Ground-state phase diagram of the Ising model on the hyperkagome lattice

The infinite hyperkagome lattice has sites (1,−1,−1), (2,0,−1), (−1,1,−1), (1,0,0), (0,1,0), (−1,2,0), (−1,−1,1), (0,0,1), (2,2,1), (0,−1,2), (2,1,2), (1,2,2), repeated with periods (4,0,0), (0,4,0) and (0,0,4), with metric R² = x² + y² + z². Each site has a spin σ = ±1, and H = Σ J σᵢσⱼ + Σ Y σᵢσⱼσₖσₗ, counting each pair once, with couplings labelled by symmetry class. Y acts on every image of the 4-site cluster (1,0,0), (0,1,0), (−1,2,0), (0,0,1) (2 per site).

class | R² | example | pairs per site
1 | 2 | (1,0,0) to (0,1,0) | 2
2 | 6 | (2,0,−1) to (0,1,0) | 2

Bound the ground-state energy per site, E₀, for all real J₁, J₂ and Y.

With spatial averages C = ⟨σᵢσⱼ⟩ and U = ⟨σᵢσⱼσₖσₗ⟩, the energy per site is E = 2J₁C₁ + 2J₂C₂ + 2YU. An inequality that holds in every state of a small cluster can be averaged over all the cluster's symmetry images. That makes it a linear constraint on these moments in any configuration, periodic or not. Below, a, b, c, … are the values on a cluster's sites, in order, and brackets give the classes of their pairs.

On the triangle a (2,0,−1), b (1,0,0), c (0,1,0) [ab, bc in class 1; ac in 2], ⟨(a−b+c)²⟩ = 3 − 4C₁ + 2C₂ ≥ 1, as the sum is odd, so L₁ = 1 − 2C₁ + C₂ ≥ 0.
On the sites of L₁, (a+b+c)² ≥ 1 gives L₂ = 1 + 2C₁ + C₂ ≥ 0.
On the equilateral triangle a (1,0,0), b (0,1,0), c (0,0,1) [all pairs in class 1], (a+b+c)² ≥ 1 gives L₃ = 1 + 3C₁ ≥ 0.
On a (1,0,0), b (0,1,0), c (−1,2,0), d (0,0,1), add these lines, whose means follow the arrows:
  −(ad + bc) → −2C₁
  abcd → U
Over 2⁴ states the least sum is −1, so L₄ = 1 − 2C₁ + U ≥ 0.
On the sites of L₄, add:
  −ab → −C₁
  −cd → −C₂
  abcd → U
Over 2⁴ states the least sum is −1, so L₅ = 1 − C₁ − C₂ + U ≥ 0.
On the sites of L₄, add:
  −ab → −C₁
  cd → C₂
  −abcd → −U
Over 2⁴ states the least sum is −1, so L₆ = 1 − C₁ + C₂ − U ≥ 0.
On the sites of L₄, add:
  ab → C₁
  −cd → −C₂
  −abcd → −U
Over 2⁴ states the least sum is −1, so L₇ = 1 + C₁ − C₂ − U ≥ 0.
On the sites of L₄, add:
  ab → C₁
  cd → C₂
  abcd → U
Over 2⁴ states the least sum is −1, so L₈ = 1 + C₁ + C₂ + U ≥ 0.
On the sites of L₄, add:
  ad + bc → 2C₁
  abcd → U
Over 2⁴ states the least sum is −1, so L₉ = 1 + 2C₁ + U ≥ 0.

These enclose a polytope with 7 vertices. As E is linear, its least value at a vertex bounds E₀ from below.

vertex | k with Lₖ = 0 | C₁ | C₂ | U | E
I | 1, 4, 5, 6, 7 | 1 | 1 | 1 | 2J₁ + 2J₂ + 2Y
II | 4, 5, 8, 9 | 0 | 0 | −1 | −2Y
III | 1, 2, 6, 8 | 0 | −1 | 0 | −2J₂
IV | 3, 5, 7, 9 | −1/3 | 1 | −1/3 | (6J₂ − 2J₁ − 2Y)/3
V | 2, 3, 6, 7 | −1/3 | −1/3 | 1 | (6Y − 2J₁ − 2J₂)/3
VI | 2, 3, 8, 9 | −1/3 | −1/3 | −1/3 | (−2J₁ − 2J₂ − 2Y)/3
VII | 1, 4, 8 | 1/5 | −3/5 | −3/5 | (2J₁ − 6J₂ − 6Y)/5

Periodic structures realize these:
I: σ = +1 everywhere.
II: σ = +1 only at (0,0,1), (1,2,2), (3,1,3), with periods (4,0,0), (0,4,0), (0,0,4) (12-site cell).
III: σ = −1 only at (0,1,0), (0,0,1), (2,1,2), (1,2,2), (0,3,2), (3,1,3), with periods (4,0,0), (0,4,0), (0,0,4) (12-site cell).
IV: σ = −1 only where 2x + z ≡ 0, 3 mod 4 (12-site cell).
V: σ = −1 only where x + 2y ≡ 0, 1 mod 4 (12-site cell).
VI: σ = −1 only where z ≡ 1 mod 2 (12-site cell).

No structure was found for VII, so the bounds do not meet everywhere. At J₁ = 0, J₂ = 1, Y = 1, for example, VII and II give −12/5 ≤ E₀ ≤ −2, a gap of 6.7% of the range of the realized vertices' energies, −2 to 4. A structure found away from the vertices narrows this gap. A realized vertex is a ground state wherever no adjacent vertex (in brackets) is lower:
I: J₁ + J₂ + 2Y ≤ 0 (II), J₁ + 2J₂ + Y ≤ 0 (III), J₁ + Y ≤ 0 (IV), J₁ + J₂ ≤ 0 (V), J₁ + 2J₂ + 2Y ≤ 0 (VII).
II: J₁ + J₂ + 2Y ≥ 0 (I), 3J₂ + 2Y ≥ J₁ (IV), 2Y ≥ J₁ + J₂ (VI), J₁ + 2Y ≥ 3J₂ (VII).
III: J₁ + 2J₂ + Y ≥ 0 (I), 2J₂ + 3Y ≥ J₁ (V), 2J₂ ≥ J₁ + Y (VI), J₁ + 2J₂ ≥ 3Y (VII).
IV: J₁ + Y ≥ 0 (I), J₁ ≥ 3J₂ + 2Y (II), Y ≥ J₂ (V), J₂ ≤ 0 (VI).
V: J₁ + J₂ ≥ 0 (I), J₁ ≥ 2J₂ + 3Y (III), J₂ ≥ Y (IV), Y ≤ 0 (VI).
VI: J₁ + J₂ ≥ 2Y (II), J₁ + Y ≥ 2J₂ (III), J₂ ≥ 0 (IV), Y ≥ 0 (V).

The last table starts from the box in which each moment has its own range, and admits the Lₖ by cluster size. It counts the region's vertices and those that a structure realizes. The searches whose results were kept took 0.7 s.

inequalities | vertices | realized | relative volume
none | 8 | 1 | 5.96
up to 3 sites | 8 | 2 | 2.32
up to 4 sites | 7 | 6 | 1.00